Weighted Anderson clusters for a spin-½ Heisenberg branched chain with four sites and one pendant spin per cell

Each cell n ∈ ℤ has spins aₙ, bₙ, cₙ and dₙ of length ½ (ħ = 1), and

H = Σₙ [aₙ·bₙ + aₙ·cₙ + cₙ·aₙ₊₁ + bₙ·dₙ].

Bound the ground-state energy per cell, e, by sharing each coupling among its copies in a finite cluster, equally and then optimally.

Gaps and percentage ranges come from the printed, rounded bounds, and the ranges are rounded outwards (lower ends down, upper ends up).

If the translates of K add up to H, then e is at least K's lowest level. All bounds are verified and rounded outwards. On the consecutive sites a₁, b₁, c₁, d₁, a₂ (written a₁…a₂), equal shares give

K = a₁·b₁ + a₁·c₁ + c₁·a₂ + b₁·d₁.

The sectors of K begin at −1.928 for total spin ½ (5 multiplets), −0.809 for 3/2 (4) and 1 for 5/2 (1). The lowest is a root of 4λ³ + 8λ² − λ − 3. So e ≥ −1.928.

On a₁…a₃, equal shares give

K = (1/2) (a₁·b₁ + a₂·b₂ + a₁·c₁ + a₂·c₂ + c₁·a₂ + c₂·a₃ + b₁·d₁ + b₂·d₂).

The sectors of K begin at −1.863 for total spin ½ (42 multiplets), −1.453 for 3/2 (48), −0.934 for 5/2 (27), −0.111 for 7/2 (8) and 1 for 9/2 (1). So e ≥ −1.863.

The lowest multiplet has ⟨a₁·b₁⟩ = −0.326 and ⟨a₂·b₂⟩ = −0.304; ⟨a₁·c₁⟩ = −0.51 and ⟨a₂·c₂⟩ = −0.30; ⟨c₁·a₂⟩ = −0.39 and ⟨c₂·a₃⟩ = −0.63; ⟨b₁·d₁⟩ = −0.626 and ⟨b₂·d₂⟩ = −0.634. To first order, moving part of a positive coupling to a copy with a higher mean raises the level, though the joint optimum need not follow this for every copy. Optimizing and rounding gives

K = 0.2 a₁·b₁ + 0.8 a₂·b₂ + 0.3 a₁·c₁ + 0.7 a₂·c₂ + 0.8 c₁·a₂ + 0.2 c₂·a₃ + 0.3 b₁·d₁ + 0.7 b₂·d₂.

The sectors of K begin at −1.8102 for total spin ½, −1.581 for 3/2, −1.186 for 5/2, −0.616 for 7/2 and 1 for 9/2. So e ≥ −1.811. This cluster's −1.810 in the table below uses the shares before rounding.

Matrix-product states of bond dimension χ give e ≤ −1.41899 (χ = 2), −1.726 (χ = 4), −1.749 (χ = 8) and −1.753 (χ = 16 to 48). For 13 of the 33 clusters tried, picked by their results, the table has the lower bound with equal shares, that level's total spin, and the bound with optimized shares. A gap is the distance to −1.753 as a fraction of |e| ≈ 1.753.

cluster | spins | states | equal shares | total spin | gap | optimized | gap | time
a₁…a₂ | 5 | 32 | −1.928 | ½ | 10% | −1.928 | 10% | 0.01 s
c₁…d₂ | 6 | 64 | −1.855 | degenerate | 5.8% | −1.855 | 5.8% | 0.01 s
c₁…a₃ | 7 | 128 | −1.877 | ½ | 7.1% | −1.855 | 5.8% | 0.03 s
a₁…d₂ | 8 | 256 | −1.873 | 0 | 6.8% | −1.854 | 5.8% | 0.05 s
a₁…a₃ | 9 | 512 | −1.863 | ½ | 6.3% | −1.810 | 3.3% | 0.08 s
b₁…b₃ | 9 | 512 | −2.021 | ½ | 15% | −1.854 | 5.8% | 0.06 s
c₁…c₃ | 9 | 512 | −1.878 | degenerate | 7.1% | −1.812 | 3.4% | 0.07 s
d₁…d₃ | 9 | 512 | −1.873 | ½ | 6.8% | −1.854 | 5.8% | 0.07 s
c₁…d₃ | 10 | 1024 | −1.822 | degenerate | 3.9% | −1.799 | 2.6% | 0.09 s
c₁…a₄ | 11 | 2048 | −1.831 | ½ | 4.4% | −1.799 | 2.6% | 0.1 s
a₁…d₃ | 12 | 4096 | −1.825 | 0 | 4.1% | −1.798 | 2.6% | 0.2 s
a₁…a₄ | 13 | 8192 | −1.834 | ½ | 4.6% | −1.783 | 1.7% | 0.3 s
c₁…d₄ | 14 | 16384 | −1.805 | degenerate | 3.0% | −1.779 | 1.5% | 0.7 s

So −1.779 ≤ e ≤ −1.753. The lower bound comes from the row c₁…d₄, whose shares are listed below. Optimized, c₁…d₃ already beats the −1.805 of 14 spins with equal shares. The cluster d₁…d₃, which cuts c₁·a₂, b₁·d₁ on the left and c₃·a₄ on the right, leaves an optimized gap of 0.101, which is 1.8 times the 0.057 of a₁…a₃, which cuts c₀·a₁ on the left and a₃·b₃, a₃·c₃ on the right. On c₁…d₃ optimizing gains 0.023. With the rest kept equal, reweighting aₙ·bₙ alone recovers under 0.1% of the unrounded gain; aₙ·cₙ alone, 74%; cₙ·aₙ₊₁ alone, 74%; bₙ·dₙ alone, under 0.1% (separate gains need not add up).

On c₁…d₄, the rounded shares below, listed from left to right, prove e ≥ −1.779. At the optimum, some state of the lowest level gives all copies of a term one mean. The means are uncertified.

term | copies' means at equal shares (averaged over several lowest states) | new shares | common mean at the optimum | trial state
aₙ·bₙ | −0.23, −0.24, −0.23 | 0.25, 0.5, 0.25 | −0.247 | −0.251
aₙ·cₙ | −0.34, −0.43, −0.56 | 0.34, 0.5, 0.16 | −0.427 | −0.415
cₙ·aₙ₊₁ | −0.56, −0.43, −0.34 | 0.16, 0.5, 0.34 | −0.427 | −0.413
bₙ·dₙ | −0.69, −0.68, −0.69 | 0.25, 0.5, 0.25 | −0.677 | −0.675

The classical energy is −1, so fluctuations deepen it by 75.3 to 77.9%. Linear spin-wave theory gives −1.6426, above [−1.779, −1.753].

With coupling J on bₙ·dₙ, the cluster a₁…a₃ has these rounded best shares. The upper bounds use χ ≤ 16.

J | equal-share bound | shares of aₙ·bₙ | aₙ·cₙ | cₙ·aₙ₊₁ | bₙ·dₙ | e ≥ | e ≤
0.25 | −1.472 | 0.1, 0.9 | 0.2, 0.8 | 0.9, 0.1 | 0.1, 0.15 | −1.358 | −1.294
0.5 | −1.580 | 0.1, 0.9 | 0.3, 0.7 | 0.8, 0.2 | 0.1, 0.4 | −1.497 | −1.432
1.5 | −2.195 | 0.25, 0.75 | 0.25, 0.75 | 0.75, 0.25 | 0.5, 1 | −2.156 | −2.099
2 | −2.546 | 0.3, 0.7 | 0.3, 0.7 | 0.7, 0.3 | 0.6, 1.4 | −2.512 | −2.457